Bazley's bounds for two particles on a sphere around a magnetic monopole, with Rydberg-dressed repulsion

Two charged particles on a sphere that is pierced evenly by one flux quantum have H = ½(π₁² + π₂²) + V, with V = 20/(1 + r⁶) along the chord r, for unit radius. The π are kinetic momenta, every Landau level is kept, and there is no Zeeman term. E is the lowest level with total angular momentum 0, whose states are spatially antisymmetric.

Bounds are rounded outwards (lower ones down, upper ones up). Gaps come from the printed numbers.

Write the state as f(r) times the free state in the lowest Landau level. On f, H = 1/2 + K + V, and means ⟨…⟩ have the weight r³ on [0, 2]. Here Krᵏ = ¼k(k + 4) rᵏ − k(k + 2) rᵏ⁻², so Kr² = −8 + 3r². ⟨Krᵏ⟩ = 0 gives ⟨r²⟩ = 8/3, ⟨r⁴⟩ = 8, ⟨r⁶⟩ = 128/5, ⟨r⁸⟩ = 256/3 and ⟨r¹⁰⟩ = 2048/7.

K has eigenfunctions f₀ = 1 and f₁ = 1 − (3/8)r², at 0 and 3, and ⟨f₁²⟩ = ⟨1 − (3/4)r² + (9/64)r⁴⟩ = 1 − 2 + 9/8 = 1/8. If P projects on the first n, Schwarz's inequality gives Bazley's V ≥ P(PV⁻¹P)⁻¹P. K plus this smaller operator is an n × n matrix with all other levels untouched, so its levels are lower bounds. V⁻¹ = (1 + r⁶)/20 needs
⟨f₀|1 + r⁶|f₀⟩ = ⟨1 + r⁶⟩ = 1 + 128/5 = 133/5
⟨f₀|1 + r⁶|f₁⟩ = ⟨1 − (3/8)r² + r⁶ − (3/8)r⁸⟩ = 1 − 1 + 128/5 − 32 = −32/5
⟨f₁|1 + r⁶|f₁⟩ = ⟨1 − (3/4)r² + (9/64)r⁴ + r⁶ − (3/4)r⁸ + (9/64)r¹⁰⟩ = 803/280.
Normalized, V⁻¹ ≈ [[1.330, −0.9051], [−0.9051, 1.147]], which is inverted before rounding.
n = 1 gives the level 20/(133/5) ≈ 0.752 < 3, so E − 1/2 ≥ 0.751.
For n = 2, inverting and adding K gives [[1.6237, 1.2811], [1.2811, 4.8825]], with lowest eigenvalue 3.2531 − √(1.6294² + 1.2811²) ≈ 1.180 < 8, so E − 1/2 ≥ 1.180.

Rayleigh–Ritz in the same functions gives upper bounds. Here are the bounds on E − 1/2, with gaps relative to V's shift of this level, about 1.20.
n | lower | upper | gap
1 | 0.751 | 2.401 | 138%
2 | 1.180 | 1.209 | 2.4%
4 | 1.1984 | 1.2047 | 0.53%
8 | 1.203659 | 1.203701 | 0.0035%
16 | 1.2036989085 | 1.2036989111 | 2.2×10⁻⁷%
Altogether 1.7036989085 ≤ E ≤ 1.7036989111.